BH₃⁷⁺ as a butterfly: a lower bound from the local energy of a combination of Slater functions

An electron moves around these fixed nuclei, with positions (x, y, z) in bohr:
  1: charge 5 at (0, 0.006, −0.003)
  2: charge 1 at (0, −0.394, −0.003)
  3: charge 1 at (0.3, −0.194, 0.177)
  4: charge 1 at (−0.3, −0.194, 0.177)
E is the ground-state energy. In atomic units, without the constant repulsion between the nuclei, H = −∇²/2 + V, where V is the sum over the nuclei of −(charge)/(distance from the nucleus). Write Δ for ∇².
A variational calculation with many Gaussians gives E ≈ −19.874 (computed). The task is to prove a lower bound without a basis set.

Terms that are alike share a coefficient, and are written as sums:
  Σ is over all the nuclei
  Σ_B is over nucleus 2
  Σ_C is over nuclei 3 and 4
  Σ_K is over the pair (1, 2), 0.40 apart
  Σ_L is over the pairs (1, 3) and (1, 4), 0.40 apart
  Σ_M is over the pairs (2, 3) and (2, 4), 0.40 apart
Inside a sum, a is the electron's distance from the first nucleus and b from the second. So |∇a| = 1 and Δa = 2/a, and c = ∇a·∇b is the cosine of the angle between the directions to the two nuclei. Also r² = x² + y² + z².

For a positive function P, which may have cusps but no kink across a surface, the local energy of φ = P is
  W = Hφ/φ = V − ΔP/(2P).
For any state ψ, integration by parts gives ⟨ψ|H − W|ψ⟩ = ∫|∇ψ − ψ∇φ/φ|²/2 ≥ 0, so E ≥ inf W (Barta's inequality). If P is a linear combination of fixed functions, W ≥ a given bound is one linear constraint on the coefficients for each point, so the best bound comes from linear programs, and needs no integrals. Only a few constraints are active. Adding a multiple of f to P changes W at the rate ((V − W)f − Δf/2)/P. The sum of these rates, weighted by the active constraints' Lagrange multipliers, is the rate at which the best bound starts to change, so it gives the coefficient's sign. The exception is an f that outgrows P far away, as a negative coefficient would then make P negative. Limits are for ε → 0⁺. Where W diverges, the constraint is that its leading coefficient is not negative, and the rates are those of that coefficient. The rates use the printed coefficients. Multipliers and optimized values are only computed. The multipliers add up to 1, apart from those where W diverges, and negligible ones are left out. “Proved” means that P > 0 and W ≥ the bound were verified for all configurations by interval arithmetic on boxes, with 1/r as a coordinate far away, and with each pole bounded through its coefficient. Proved bounds are rounded down, and the gaps and their percentages come from the bounds and E as printed.

Far away, W tends to −k²/2 if P falls off as exp(−kr), so the bound can only approach E if k ≤ √(−2E) ≈ 6.30. Start with equal orbitals on all the nuclei, P = Σ(exp(−5.4a)). At a nucleus, W has a pole with coefficient 5.4/P minus the charge. For one nucleus of each kind:
  nucleus 1: P ≈ 1.342, coefficient −0.976
  nucleus 2: P ≈ 1.342, coefficient 3.024
  nucleus 3: P ≈ 1.266, coefficient 3.265
A negative pole leaves W unbounded below, so this gives no bound.

Each new term comes from a scan of simple ones, with exponents and constants sized from the variational calculation. Every candidate in turn is added, with all the coefficients roughly optimized, and is set aside if that fails or makes them very large. One of the rest is picked by how close its bound comes to the computed E, with a penalty for a long formula. The other candidates shown are sampled afterwards, favouring those that gain, but leaving out any that beat it or nearly tie. Pairs of the candidates shown are tried too, though some may be skipped. A pair is kept only if it looks clearly better than those tried that include the term picked and have no tiny coefficient. The search also tries dropping a term that it added earlier. These tries are reported only when they are adopted.

Round 1. About 130 candidates are tried for a term βf, including these:
  f = Σ_M((b² − a²) exp(−10b)), Δf = Σ_M((20a²/b − 60b − 100a² + 40ac + 100b²) exp(−10b)).
  f = Σ_L(exp(−5.4a)/(1 + b)), Δf = Σ_L((−10.8/(a(1 + b)) + 29.16/(1 + b) − 2/(b(1 + b)²) + 10.8c/(1 + b)² + 2/(1 + b)³) exp(−5.4a)).
  f = Σ_K(exp(−5.4a)/(1 + b)), Δf = Σ_K((−10.8/(a(1 + b)) + 29.16/(1 + b) − 2/(b(1 + b)²) + 10.8c/(1 + b)² + 2/(1 + b)³) exp(−5.4a)).
  f = Σ_M((b² − a²) exp(−15b)), Δf = Σ_M((30a²/b − 90b − 225a² + 60ac + 225b²) exp(−15b)).
With all the coefficients optimized again:
  f | best β | bound
  Σ_M((b² − a²) exp(−10b)) | no bound
  Σ_L(exp(−5.4a)/(1 + b)) | 5.5 | −23.3
  Σ_K(exp(−5.4a)/(1 + b)) | 13 | −22.6
  Σ_M((b² − a²) exp(−15b)) | no bound
Keep Σ_K(exp(−5.4a)/(1 + b)), so that P = Σ(exp(−5.4a)) + β Σ_K(exp(−5.4a)/(1 + b)).
With β = 10, E ≥ −22.7 is proved, which leaves a gap of 2.8 to the computed E.
At the optimum, the active constraint is:
  (1) (0.16, −0.07, 0.16), 0.19 from nucleus 3: multiplier 1

Round 2. About 130 candidates are tried for a term γf, including these:
  f = Σ_B(exp(−5.4a)), Δf = Σ_B((29.16 − 10.8/a) exp(−5.4a)).
  f = Σ_L(exp(−5.4b)/(0.3 + a)), Δf = Σ_L((−10.8/(b(0.3 + a)) + 29.16/(0.3 + a) − 2/(a(0.3 + a)²) + 10.8c/(0.3 + a)² + 2/(0.3 + a)³) exp(−5.4b)).
  f = Σ_C(a² exp(−10a)), Δf = Σ_C((6 − 60a + 100a²) exp(−10a)).
  f = Σ_L((a − b) exp(−5.4a)), Δf = Σ_L((2/a − 10.8(a − b)/a − 2/b + 10.8(c − 1) + 29.16(a − b)) exp(−5.4a)).
  f = Σ_K(ab exp(−2.7a − 2.7b)), Δf = Σ_K((2a/b + 2b/a − 5.4a(2 + c) − 5.4b(2 + c) + 2c + 14.58ab(1 + c)) exp(−2.7a − 2.7b)). It outgrows P far away, so γ ≥ 0.
  f = Σ_L(exp(−4.32a − 1.08b)), Δf = Σ_L((−8.64/a − 2.16/b + 1.1664(17 + 8c)) exp(−4.32a − 1.08b)).
With all the coefficients optimized again:
  f | rate at (1) | best γ | bound
  Σ_B(exp(−5.4a)) | −0.38 | −0.86 | −22.31
  Σ_L(exp(−5.4b)/(0.3 + a)) | 3.7 | 2.5 | −22.22
  Σ_C(a² exp(−10a)) | 0.026 | 21 | −22.21
  Σ_L((a − b) exp(−5.4a)) | 1.1 | 1.2 | −21.90
  Σ_K(ab exp(−2.7a − 2.7b)) | −0.018 | no gain (meaning under about 1% of what is left to gain)
  Σ_L(exp(−4.32a − 1.08b)) | 0.93 | 3.4 | −21.40
Keep Σ_L(exp(−4.32a − 1.08b)), so that P = Σ(exp(−5.4a)) + β Σ_K(exp(−5.4a)/(1 + b)) + γ Σ_L(exp(−4.32a − 1.08b)).
With γ = 3 and β = 18, E ≥ −21.44 is proved, which leaves a gap of 1.6.
At the optimum, the active constraints are:
  (1) (0.14, −0.18, 0.19), 0.16 from nucleus 3: multiplier 0.58
  (2) (0, 0.08, 0), 0.074 from nucleus 1: multiplier 0.42

Round 3. So far k = 5.4. Try other values in P = Σ(exp(−ka)) + β Σ_K(exp(−ka)/(1 + b)) + γ Σ_L(exp(−0.8ka − 0.2kb)), optimizing the coefficients for each:
  k = 4.5: no bound
  k = 5: no bound
  k = 5.4: −21.40
  k = 5.9: −21.57
  k = 6.3: −22.44
So k stays at 5.4.

Round 4. About 130 candidates are tried for a term δf, including these:
  f = Σ_L(exp(−2.7a − 2.7b)), Δf = Σ_L((−5.4/a − 5.4/b + 14.58(1 + c)) exp(−2.7a − 2.7b)).
  f = Σ_K((a² − b²) exp(−10a)), Δf = Σ_K((−60a + 20b²/a + 100a² − 100b² + 40bc) exp(−10a)).
  f = Σ_C(a exp(−10a)), Δf = Σ_C((2/a − 40 + 100a) exp(−10a)).
  f = Σ_L((a² − b²) exp(−10a)), Δf = Σ_L((−60a + 20b²/a + 100a² − 100b² + 40bc) exp(−10a)).
  f = Σ_C(a exp(−15a)), Δf = Σ_C((2/a − 60 + 225a) exp(−15a)).
  f = Σ_C(exp(−5.4a)/(1 + a)), Δf = Σ_C((−10.8/(a(1 + a)) + 29.16/(1 + a) − 2/(a(1 + a)²) + 10.8/(1 + a)² + 2/(1 + a)³) exp(−5.4a)).
With all the coefficients optimized again:
  f | rates at (1), (2) | weighted sum | best δ | bound
  Σ_L(exp(−2.7a − 2.7b)) | 0.84, −0.92 | 0.10 | 1.5 | −21.34
  Σ_K((a² − b²) exp(−10a)) | 0.053, −0.61 | −0.23 | −4.4 | −21.03
  Σ_C(a exp(−10a)) | 0.18, −0.056 | 0.081 | 1.7 | −21.33
  Σ_L((a² − b²) exp(−10a)) | 0.11, −0.81 | −0.28 | −3.2 | −21.08
  Σ_C(a exp(−15a)) | 0.079, −0.010 | 0.042 | 0.91 | −21.39
  Σ_C(exp(−5.4a)/(1 + a)) | 0.77, −0.62 | 0.19 | 0.24 | −21.38
Keep Σ_K((a² − b²) exp(−10a)), so that P = Σ(exp(−5.4a)) + β Σ_K(exp(−5.4a)/(1 + b)) + γ Σ_L(exp(−4.32a − 1.08b)) + δ Σ_K((a² − b²) exp(−10a)).
With δ = −4, γ = 6 and β = 13, E ≥ −21.04 is proved, which leaves a gap of 1.2.
At the optimum, the active constraints are:
  (1) (0, −0.28, 0.2), 0.23 from nucleus 2: multiplier 0.93
  (2) (0, 0.02, −0.06), 0.059 from nucleus 1: multiplier 0.07

Round 5. About 130 candidates are tried for a term ηf, including these:
  f = Σ_M(exp(−5a − 5b)), Δf = Σ_M((−10/a − 10/b + 50 + 50c) exp(−5a − 5b)).
  f = Σ_M(exp(−2.7a − 2.7b)), Δf = Σ_M((−5.4/a − 5.4/b + 14.58(1 + c)) exp(−2.7a − 2.7b)).
  f = Σ_M((a − b)² exp(−2.7a − 2.7b)), Δf = Σ_M((4(a − b)/a − 5.4(a − b)²/a − 4(a − b)/b − 5.4(a − b)²/b + 4(1 − c) + 14.58(1 + c)(a − b)²) exp(−2.7a − 2.7b)).
  f = Σ_M(exp(−7.5a − 7.5b)), Δf = Σ_M((−15/a − 15/b + 112.5(1 + c)) exp(−7.5a − 7.5b)).
With all the coefficients optimized again:
  f | rates at (1), (2) | weighted sum | best η | bound
  Σ_M(exp(−5a − 5b)) | 0.32, −0.17 | 0.29 | 3.4 | −20.80
  Σ_M(exp(−2.7a − 2.7b)) | 1.0, −1.0 | 0.86 | 1.6 | −20.64
  Σ_M((a − b)² exp(−2.7a − 2.7b)) | −0.20, −0.013 | −0.19 | −3.1 | −20.59
  Σ_M(exp(−7.5a − 7.5b)) | −0.00012, −0.029 | −0.0021 | no gain
Keep Σ_M((a − b)² exp(−2.7a − 2.7b)), so that P = Σ(exp(−5.4a)) + β Σ_K(exp(−5.4a)/(1 + b)) + γ Σ_L(exp(−4.32a − 1.08b)) + δ Σ_K((a² − b²) exp(−10a)) + η Σ_M((a − b)² exp(−2.7a − 2.7b)).
With η = −3, δ = −5, γ = 6 and β = 14.4, E ≥ −20.61 is proved, which leaves a gap of 0.74.

So far, P = Σ(exp(−5.4a)) + 14.4 Σ_K(exp(−5.4a)/(1 + b)) + 6 Σ_L(exp(−4.32a − 1.08b)) − 5 Σ_K((a² − b²) exp(−10a)) − 3 Σ_M((a − b)² exp(−2.7a − 2.7b))
gives E ≥ −20.61. The gap is 3.7% of the binding energy, −E.

The search went further. Those steps are left out, as each gained little or was not proved, but they did lead to a better bound. The best one proved is E ≥ −20.51, which leaves a gap of 0.64, and comes from
  P = Σ(exp(−5.4a)) + 15.3 Σ_K(exp(−5.4a)/(1 + b)) + 7 Σ_L(exp(−4.32a − 1.08b)) − 6 Σ_K((a² − b²) exp(−10a)) − 2.8 Σ_M((a − b)² exp(−2.7a − 2.7b)) − 4x² exp(−5.4√(0.2 + r²))/(0.2 + r²).